# What squares of pair operators can't prove: 8 electrons in 6 orbitals of ethanethiol with its C2–S bond stretched to 2.10 Å

Ethanethiol (C₂H₆S, SMILES CCS, with its heavy atoms numbered from the left), with its C2–S bond stretched from 1.83 to 2.10 Å. Bond lengths in Å: C2–H7 1.09. We keep 8 electrons in 6 localized RHF/def2-SVP orbitals, and freeze the other 26. Filled in the mean field: 1 = σ(C2–H7), 2 = sp(S), 3 = σ(C2–S), 4 = p(S). Empty: 5 = σ*(C2–S), 6 = σ*(C2–H7). Only the repulsion integrals that round to at least 10 millihartree in size are kept, and the mean field of the others is included in h.

H = Σ h_pq E_pq + ½ Σ (pq|rs) (E_pq E_rs − δ_qr E_ps), where E_pq = a†_p↑ a_q↑ + a†_p↓ a_q↓. It is defined by these rounded integrals, in units of 5 millihartree, with h_pq = h_qp and (pq|rs) = (qp|rs) = (rs|pq). Any others are zero.
h11 = −583, h22 = −634, h33 = −629, h44 = −558, h55 = −531, h66 = −402, h12 = −1, h13 = −25, h15 = −22, h16 = −38, h23 = −47, h25 = 28, h35 = 18, h36 = −7, h56 = −13
(11|11) = 141, (11|22) = 41, (11|33) = 70, (11|44) = 42, (11|55) = 79, (11|66) = 127, (22|22) = 114, (22|33) = 71, (22|44) = 91, (22|55) = 69, (22|66) = 40, (33|33) = 103, (33|44) = 73, (33|55) = 94, (33|66) = 70, (44|44) = 94, (44|55) = 68, (44|66) = 41, (55|55) = 97, (55|66) = 79, (66|66) = 126
(13|13) = 3, (15|15) = 4, (16|16) = 30, (23|23) = 6, (24|24) = 17, (25|25) = 8, (34|34) = 4, (35|35) = 26, (36|36) = 3, (45|45) = 3, (56|56) = 4
(11|12) = −2, (11|13) = 2, (11|23) = 3, (11|25) = −6, (11|35) = 23, (11|36) = 5, (11|56) = 2, (22|13) = 2, (22|15) = 3, (22|16) = 3, (22|25) = 3, (22|35) = −20, (22|56) = 2, (33|13) = 4, (33|15) = 5, (33|16) = 13, (33|23) = 8, (33|25) = −10, (33|35) = 3, (33|56) = 2, (44|15) = 3, (44|16) = 4, (44|23) = 3, (44|25) = −2, (44|35) = −17, (55|13) = 3, (55|15) = 4, (55|16) = 18, (55|23) = 4, (55|25) = −7, (55|35) = 12, (66|12) = −2, (66|23) = 3, (66|25) = −6, (66|35) = 24, (66|36) = 4
(13|15) = 3, (13|16) = 2, (13|36) = 2, (13|56) = 3, (15|36) = 2, (15|56) = 4, (16|25) = −2, (16|35) = 9, (23|25) = −6, (23|35) = −2, (24|34) = 3, (24|45) = −3, (25|35) = −2, (34|45) = −3, (36|56) = 3

Proved bounds are rounded outwards, and gaps and percentages come from the printed numbers. Means, estimates and other approximate numbers below are rounded one at a time, so a list of them can miss its exact total in the last digit, and one that shows as zero may just be small.

A lower bound L on the lowest energy E of 8 electrons is proved by writing H − L as a sum of squares |A|² = A†A, plus terms that vanish for 8 electrons. Suppose that each A is a linear combination of annihilators and products of two annihilators, or is the adjoint of one. These are the D and Q conditions on the two-electron density matrix. How high can L be? It can't exceed the mean of H under any linear rule for taking means that gives 1 the mean 1, those vanishing terms the mean 0, and each such square a nonnegative mean, even if no state has those means. The aim is to build such a rule by hand, with as low an energy as possible, and then to find a square of another type that rules it out.

## How pairs couple

The mean-field determinant Φ = |222200⟩ has the energy −2·583 − 2·634 − 2·629 − 2·558 + 141 + 114 + 103 + 94 + 4·41 + 4·70 + 4·42 + 4·71 + 4·91 + 4·73 − 2·3 − 2·6 − 2·17 − 2·4 = −2864. Let P_pp = a_p↓ a_p↑ and P_pq = a_q↓ a_p↑ + a_p↓ a_q↑ remove singlet pairs, and let R_pq = (√2 a_q↑ a_p↑, a_q↓ a_p↑ + a_q↑ a_p↓, √2 a_q↓ a_p↓) remove a triplet pair. Write P12 for P_pq with p = 1 and q = 2, and so on. Each of these operators with p ≠ q is √2 times a normalized one.

H moves a normalized pair from the filled orbitals i, j to the empty orbitals a, b with the amplitude (ia|jb) + (ib|ja) for a singlet and (ia|jb) − (ib|ja) for a triplet, except that each doubly occupied orbital brings a factor 1/√2. Where that factor occurs once, we use 0.7, which keeps the numbers rational and just shrinks that excitation by 1%.

| singlet from | to 55 | to 56 | to 66 |
| --- | --- | --- | --- |
| 11 | 4 | 0 | 30 |
| 12 | 0 | −2 | 0 |
| 13 | 0 | 11 | 0 |
| 14 | 0 | 0 | 0 |
| 22 | 8 | 0 | 0 |
| 23 | −2.8 | 0 | 0 |
| 24 | 0 | 0 | 0 |
| 33 | 26 | 0 | 3 |
| 34 | 0 | 0 | 0 |
| 44 | 3 | 0 | 0 |

| triplet from | to 56 |
| --- | --- |
| 12 | 2 |
| 13 | −7 |
| 14 | 0 |
| 23 | 0 |
| 24 | 0 |
| 34 | 0 |

## A density matrix that no state has

In a real state, each excitation with the amplitude t has to be paid for with a probability t² of being excited. But pair operators can't tell whether several excitations share the same probability. Choose some filled orbitals and as many empty ones, and let Ω be Φ with all the electrons of the first moved into the second. Match the pairs in the first set one-to-one with those in the second, singlets with singlets and triplets with triplets, and let χ be the sum of those pair excitations of Φ, each with the sign that lowers the energy. Then take means with
ρ = (|Φ⟩⟨Φ| + t |χ⟩⟨Φ| + t |Φ⟩⟨χ| + t² |Ω⟩⟨Ω|)/(1 + t²).
With two or more orbitals in each set, this isn't a positive operator. But if A removes two electrons, with the vectors of coefficients x on the chosen filled pairs and y on the chosen empty ones, then |AΦ| ≥ |x|, |AΩ| ≥ |y| and |⟨Aχ|AΦ⟩| ≤ |x||y|. So the mean of |A|² is at least (|x| − t|y|)²/(1 + t²) ≥ 0. The same holds if A adds two, with x and y exchanged, and operators that add or remove one electron don't see χ at all. With v = −⟨χ|H|Φ⟩, which is the sum of the sizes of the matched amplitudes with each triplet counted three times, and Δ for the energy of Ω above Φ, the mean of H lies (2tv − t²Δ)/(1 + t²) below that in Φ. The best t makes this √(Δ²/4 + v²) − Δ/2. Of the choices that empty just one orbital, the table has only the main ones.

| emptied | filled | v for the best matching | Δ | lowering |
| --- | --- | --- | --- | --- |
| 1 | 6 | 30 | 339 | 2.63 |
| 3 | 5 | 26 | 194 | 3.42 |
| 12 | 56 | 30 + 2 + 8 + 3·2 = 46 | 664 | 3.17 |
| 13 | 56 | 30 + 11 + 26 + 3·7 = 88 | 533 | 14.15 |
| 14 | 56 | 30 + 3 = 33 | 510 | 2.13 |
| 23 | 56 | 26 | 836 | 0.81 |
| 24 | 56 | 8 | 977 | 0.07 |
| 34 | 56 | 26 | 690 | 0.98 |

The best choice has Ω = |020222⟩ and
χ = (−P66†P11 − 0.5 P56†P13 − P55†P33 + 0.5 R56†·R13) Φ.
The best t is the unrounded lowering divided by v, so take t = 0.16. The mean of H is then −2864 − 14.5152/1.0256 ≤ −2878.15, and no proof from these squares can give a higher L.

For comparison, diagonalizing gives E ≈ −2871.46, and solving the semidefinite program shows that the best such proof gives L ≈ −2880.15 (both computed, not proved). So the true correlation energy is about 7.46, these squares allow 16.15, and ρ accounts for 77% of the difference.

## Looking for a square that it makes negative

The flaw in ρ is that one rare event, Ω, supports many excitations at once. An operator that undoes one electron's excitation can see that, because it meets every pair excitation that this electron is part of. So try squares of A + Σ c B, where A is E_ia, or the spin vector S_ia = ½ a_i† σ a_a with σ the Pauli matrices, and each B is an excitation E_bj or S_bj. Here i and j are among the orbitals that Ω empties, and a and b among those that it fills. Leaving out the factor 1/(1 + t²), the mean of |E_ia|² is 2t², from Ω, that of |E_bj|² is 2, from Φ, and that of E_ia†E_bj is t m, where m = ⟨χ|E_ai E_bj|Φ⟩. Different B have no cross terms. The best coefficients are therefore c = −t m/2, and leave (2 − Σ m²/2) t². For spin vectors, with m = ⟨χ|S_ai·S_bj|Φ⟩, each 2 becomes 1.5.

| A | m | lowest mean, divided by t² |
| --- | --- | --- |
| E16 | −2 with E61, −4 with E53 | −8.00 |
| E35 | −4 with E61, −2 with E53 | −8.00 |

The lowest mean is exactly zero for the other choices of A, which are E15, E36, S15, S16, S35 and S36.

So ρ fails the G condition. Take the square |E16 + 0.16 E61 + 0.32 E53|². Its values in Φ, between Φ and χ, and in Ω are 0.256, −1.6 and 2, so its mean is
(0.256 − 3.2 t + 2 t²)/(1 + t²) ≈ −0.20.
A square can't have a negative mean in any state, so no state, pure or mixed, has the one- and two-electron density matrices of ρ.

## What such squares add to the proof

A square can raise L only if it is negative under every rule that reaches L, and it stays useful in a tight proof only if it is nearly zero in the true ground state. These can pull apart, so beside each of the most negative ones, up to five in all, try the same operators with the coefficients that make it smallest in the ground state. The last column is the rise in the best L when that one square is allowed too (computed, not proved).

| operator to square | mean with ρ | mean in the ground state | rise in L |
| --- | --- | --- | --- |
| E16 + 0.16 E61 + 0.32 E53 | −0.200 | 0.164 | 1.07 |
| E16 + 0.09 E61 + 0.04 E53 | −0.037 | 0.001 | 2.65 |
| E35 + 0.32 E61 + 0.16 E53 | −0.200 | 0.161 | 0.99 |
| E35 + 0.04 E61 + 0.14 E53 | −0.046 | 0.004 | 1.62 |

## Result

It is proved that squares of pair operators alone can't give a bound above −2878.15 for this Hamiltonian, which is about 33 millihartree below the computed E. With all the squares in the last table they would give about −2875.76, and with every square of a one-electron operator (the full G condition) about −2871.71.

# The same method for 8 electrons in 6 orbitals of ethanethiol with its C2–S bond stretched to 2.50 Å

Ethanethiol (C₂H₆S, SMILES CCS, with its heavy atoms numbered from the left), with its C2–S bond stretched from 1.83 to 2.50 Å. Bond lengths in Å: C2–H7 1.09. We keep 8 electrons in 6 localized RHF/def2-SVP orbitals, and freeze the other 26. Filled in the mean field: 1 = σ(C2–H7), 2 = s(S), 3 = σ(C2–S), 4 = p(S). Empty: 5 = σ*(C2–S), 6 = σ*(C2–H7). Only the repulsion integrals that round to at least 10 millihartree in size are kept, and the mean field of the others is included in h.

H = Σ h_pq E_pq + ½ Σ (pq|rs) (E_pq E_rs − δ_qr E_ps), where E_pq = a†_p↑ a_q↑ + a†_p↓ a_q↓. It is defined by these rounded integrals, in units of 5 millihartree, with h_pq = h_qp and (pq|rs) = (qp|rs) = (rs|pq). Any others are zero.
h11 = −553, h22 = −624, h33 = −560, h44 = −538, h55 = −501, h66 = −371, h12 = −1, h13 = −19, h15 = −18, h16 = −31, h23 = −38, h25 = 20, h35 = 26, h36 = −7, h56 = −19
(11|11) = 142, (11|22) = 37, (11|33) = 62, (11|44) = 37, (11|55) = 80, (11|66) = 128, (22|22) = 113, (22|33) = 71, (22|44) = 92, (22|55) = 62, (22|66) = 36, (33|33) = 87, (33|44) = 70, (33|55) = 82, (33|66) = 61, (44|44) = 94, (44|55) = 60, (44|66) = 36, (55|55) = 93, (55|66) = 79, (66|66) = 126
(13|13) = 3, (15|15) = 5, (16|16) = 31, (23|23) = 8, (24|24) = 17, (25|25) = 7, (34|34) = 4, (35|35) = 26, (36|36) = 2, (45|45) = 2, (56|56) = 4
(11|12) = −2, (11|23) = 4, (11|25) = −5, (11|35) = 25, (11|36) = 5, (22|13) = 2, (22|15) = 3, (22|16) = 2, (22|23) = −2, (22|25) = 2, (22|35) = −23, (22|56) = 2, (33|13) = 4, (33|15) = 4, (33|16) = 10, (33|23) = 8, (33|25) = −7, (33|56) = 2, (44|13) = 2, (44|15) = 2, (44|16) = 3, (44|23) = 2, (44|35) = −19, (44|56) = 2, (55|13) = 3, (55|15) = 3, (55|16) = 18, (55|23) = 4, (55|25) = −5, (55|35) = 14, (66|23) = 3, (66|25) = −5, (66|35) = 25, (66|36) = 4
(13|15) = 3, (13|16) = 2, (13|56) = 3, (15|36) = 2, (15|56) = 4, (16|35) = 9, (16|36) = −2, (23|25) = −7, (24|34) = 3, (24|45) = −2, (34|45) = −3, (36|56) = 3

A lower bound L on the lowest energy E of 8 electrons is proved by writing H − L as a sum of squares |A|² = A†A, plus terms that vanish for 8 electrons. Suppose that each A is a linear combination of annihilators and products of two annihilators, or is the adjoint of one.

## How pairs couple

The mean-field determinant Φ = |222200⟩ has the energy −2·553 − 2·624 − 2·560 − 2·538 + 142 + 113 + 87 + 94 + 4·37 + 4·62 + 4·37 + 4·71 + 4·92 + 4·70 − 2·3 − 2·8 − 2·17 − 2·4 = −2702.

| singlet from | to 55 | to 56 | to 66 |
| --- | --- | --- | --- |
| 11 | 5 | 0 | 31 |
| 12 | 0 | 0 | 0 |
| 13 | 0 | 11 | −2.8 |
| 14 | 0 | 0 | 0 |
| 22 | 7 | 0 | 0 |
| 23 | 0 | 0 | 0 |
| 24 | 0 | 0 | 0 |
| 33 | 26 | 0 | 2 |
| 34 | 0 | 0 | 0 |
| 44 | 2 | 0 | 0 |

| triplet from | to 56 |
| --- | --- |
| 12 | 0 |
| 13 | −7 |
| 14 | 0 |
| 23 | 0 |
| 24 | 0 |
| 34 | 0 |

## A density matrix that no state has

Of the choices that empty just one orbital, the table has only the main ones.

| emptied | filled | v for the best matching | Δ | lowering |
| --- | --- | --- | --- | --- |
| 1 | 6 | 31 | 338 | 2.82 |
| 3 | 5 | 26 | 122 | 5.31 |
| 12 | 56 | 31 + 7 = 38 | 638 | 2.26 |
| 13 | 56 | 31 + 11 + 26 + 3·7 = 89 | 460 | 16.62 |
| 14 | 56 | 31 + 2 = 33 | 479 | 2.26 |
| 23 | 56 | 26 | 827 | 0.82 |
| 24 | 56 | 7 | 1006 | 0.05 |
| 34 | 56 | 26 | 672 | 1.00 |

The best choice has Ω = |020222⟩ and
χ = (−P66†P11 − 0.5 P56†P13 − P55†P33 + 0.5 R56†·R13) Φ.
The best t is the unrounded lowering divided by v, so take t = 0.19. The mean of H is then −2702 − 17.214/1.0361 ≤ −2718.61, and no proof from these squares can give a higher L.

For comparison, diagonalizing gives E ≈ −2711.73, and solving the semidefinite program shows that the best such proof gives L ≈ −2720.34 (both computed, not proved). So the true correlation energy is about 9.73, these squares allow 18.34, and ρ accounts for 80% of the difference.

## Looking for a square that it makes negative

| A | m | lowest mean, divided by t² |
| --- | --- | --- |
| E16 | −2 with E61, −4 with E53 | −8.00 |
| E35 | −4 with E61, −2 with E53 | −8.00 |

The lowest mean is exactly zero for the other choices of A, which are E15, E36, S15, S16, S35 and S36.

So ρ fails the G condition. Take the square |E16 + 0.19 E61 + 0.38 E53|². Its values in Φ, between Φ and χ, and in Ω are 0.361, −1.9 and 2, so its mean is
(0.361 − 3.8 t + 2 t²)/(1 + t²) ≈ −0.28.
A square can't have a negative mean in any state, so no state, pure or mixed, has the one- and two-electron density matrices of ρ.

## What such squares add to the proof

The last column is the rise in the best L when that one square is allowed too (computed, not proved).

| operator to square | mean with ρ | mean in the ground state | rise in L |
| --- | --- | --- | --- |
| E16 + 0.19 E61 + 0.38 E53 | −0.279 | 0.239 | 1.11 |
| E16 + 0.09 E61 + 0.04 E53 | −0.036 | 0.001 | 1.37 |
| E35 + 0.38 E61 + 0.19 E53 | −0.279 | 0.246 | 0.80 |
| E35 + 0.04 E61 + 0.22 E53 | −0.054 | 0.014 | 0.44 |

## Result

It is proved that squares of pair operators alone can't give a bound above −2718.61 for this Hamiltonian, which is about 34 millihartree below the computed E. With all the squares in the last table they would give about −2717.57, and with every square of a one-electron operator (the full G condition) about −2712.08.

# The same method for 8 electrons in 6 orbitals of ethanethiol with its C2–S bond stretched to 3.50 Å

Ethanethiol (C₂H₆S, SMILES CCS, with its heavy atoms numbered from the left), with its C2–S bond stretched from 1.83 to 3.50 Å. Bond lengths in Å: C2–H7 1.09. We keep 8 electrons in 6 localized RHF/def2-SVP orbitals, and freeze the other 26. Filled in the mean field: 1 = σ(C2–H7), 2 = s(S), 3 = σ(C2–S), 4 = p(S). Empty: 5 = σ*(C2–S), 6 = σ*(C2–H7). Only the repulsion integrals that round to at least 10 millihartree in size are kept, and the mean field of the others is included in h.

H = Σ h_pq E_pq + ½ Σ (pq|rs) (E_pq E_rs − δ_qr E_ps), where E_pq = a†_p↑ a_q↑ + a†_p↓ a_q↓. It is defined by these rounded integrals, in units of 5 millihartree, with h_pq = h_qp and (pq|rs) = (qp|rs) = (rs|pq). Any others are zero.
h11 = −500, h22 = −600, h33 = −480, h44 = −506, h55 = −437, h66 = −319, h12 = −1, h13 = −1, h15 = −3, h16 = −19, h23 = −18, h25 = 11, h35 = 41, h56 = −22
(11|11) = 142, (11|22) = 28, (11|33) = 49, (11|44) = 28, (11|55) = 80, (11|66) = 128, (22|22) = 111, (22|33) = 70, (22|44) = 92, (22|55) = 50, (22|66) = 28, (33|33) = 69, (33|44) = 66, (33|55) = 64, (33|66) = 48, (44|44) = 94, (44|55) = 47, (44|66) = 28, (55|55) = 87, (55|66) = 78, (66|66) = 126
(13|13) = 2, (15|15) = 6, (16|16) = 31, (23|23) = 11, (24|24) = 18, (25|25) = 6, (34|34) = 3, (35|35) = 26, (36|36) = 2, (45|45) = 2, (56|56) = 4
(11|13) = −2, (11|15) = −2, (11|16) = 2, (11|23) = 3, (11|25) = −3, (11|35) = 28, (11|36) = 5, (22|23) = −2, (22|35) = −26, (22|36) = −2, (22|56) = 2, (33|13) = 2, (33|15) = 2, (33|16) = 7, (33|23) = 4, (33|25) = −3, (33|35) = −7, (33|56) = 2, (44|16) = 2, (44|35) = −22, (44|36) = −2, (44|56) = 2, (55|13) = 2, (55|15) = 2, (55|16) = 18, (55|23) = 3, (55|25) = −3, (55|35) = 18, (66|13) = −2, (66|16) = −2, (66|23) = 3, (66|25) = −3, (66|35) = 27, (66|36) = 5
(13|15) = 3, (13|16) = 2, (13|56) = 2, (15|36) = 2, (15|56) = 4, (16|35) = 8, (16|36) = −2, (23|25) = −8, (34|45) = −2, (35|36) = 2, (36|56) = 2

A lower bound L on the lowest energy E of 8 electrons is proved by writing H − L as a sum of squares |A|² = A†A, plus terms that vanish for 8 electrons. Suppose that each A is a linear combination of annihilators and products of two annihilators, or is the adjoint of one.

## How pairs couple

The mean-field determinant Φ = |222200⟩ has the energy −2·500 − 2·600 − 2·480 − 2·506 + 142 + 111 + 69 + 94 + 4·28 + 4·49 + 4·28 + 4·70 + 4·92 + 4·66 − 2·2 − 2·11 − 2·18 − 2·3 = −2492.

| singlet from | to 55 | to 56 | to 66 |
| --- | --- | --- | --- |
| 11 | 6 | 0 | 31 |
| 12 | 0 | 0 | 0 |
| 13 | 0 | 10 | −2.8 |
| 14 | 0 | 0 | 0 |
| 22 | 6 | 0 | 0 |
| 23 | 0 | 0 | 0 |
| 24 | 0 | 0 | 0 |
| 33 | 26 | 2.8 | 2 |
| 34 | 0 | 0 | 0 |
| 44 | 2 | 0 | 0 |

| triplet from | to 56 |
| --- | --- |
| 12 | 0 |
| 13 | −6 |
| 14 | 0 |
| 23 | 0 |
| 24 | 0 |
| 34 | 0 |

## A density matrix that no state has

Of the choices that empty just one orbital, the table has only the main ones.

| emptied | filled | v for the best matching | Δ | lowering |
| --- | --- | --- | --- | --- |
| 1 | 6 | 31 | 342 | 2.79 |
| 3 | 5 | 26 | 76 | 8.04 |
| 12 | 56 | 31 + 6 = 37 | 634 | 2.15 |
| 13 | 56 | 31 + 10 + 26 + 3·6 = 85 | 418 | 16.62 |
| 14 | 56 | 31 + 2 = 33 | 467 | 2.32 |
| 23 | 56 | 26 | 887 | 0.76 |
| 24 | 56 | 6 | 1090 | 0.03 |
| 34 | 56 | 26 | 720 | 0.94 |

The best choice has Ω = |020222⟩ and
χ = (−P66†P11 − 0.5 P56†P13 − P55†P33 + 0.5 R56†·R13) Φ.
The best t is the unrounded lowering divided by v, so take t = 0.2. The mean of H is then −2492 − 17.28/1.04 ≤ −2508.61, and no proof from these squares can give a higher L.

For comparison, diagonalizing gives E ≈ −2506.61, and solving the semidefinite program shows that the best such proof gives L ≈ −2514.77 (both computed, not proved). So the true correlation energy is about 14.61, these squares allow 22.77, and ρ accounts for 25% of the difference.

## Looking for a square that it makes negative

| A | m | lowest mean, divided by t² |
| --- | --- | --- |
| E16 | −2 with E61, −4 with E53 | −8.00 |
| E35 | −4 with E61, −2 with E53 | −8.00 |

The lowest mean is exactly zero for the other choices of A, which are E15, E36, S15, S16, S35 and S36.

So ρ fails the G condition. Take the square |E16 + 0.2 E61 + 0.4 E53|². Its values in Φ, between Φ and χ, and in Ω are 0.4, −2 and 2, so its mean is
(0.4 − 4 t + 2 t²)/(1 + t²) ≈ −0.31.
A square can't have a negative mean in any state, so no state, pure or mixed, has the one- and two-electron density matrices of ρ.

## What such squares add to the proof

The last column is the rise in the best L when that one square is allowed too (computed, not proved).

| operator to square | mean with ρ | mean in the ground state | rise in L |
| --- | --- | --- | --- |
| E16 + 0.2 E61 + 0.4 E53 | −0.308 | 0.257 | 0.70 |
| E16 + 0.09 E61 + 0.04 E53 | −0.035 | 0.005 | 0.46 |
| E35 + 0.4 E61 + 0.2 E53 | −0.308 | 0.462 | 0.00 |
| E35 + 0.03 E61 + 0.4 E53 | 0.033 | 0.125 | 0.00 |

## Result

It is proved that squares of pair operators alone can't give a bound above −2508.61 for this Hamiltonian, which is about 10 millihartree below the computed E. With all the squares in the last table they would give about −2513.82, and with every square of a one-electron operator (the full G condition) about −2507.03.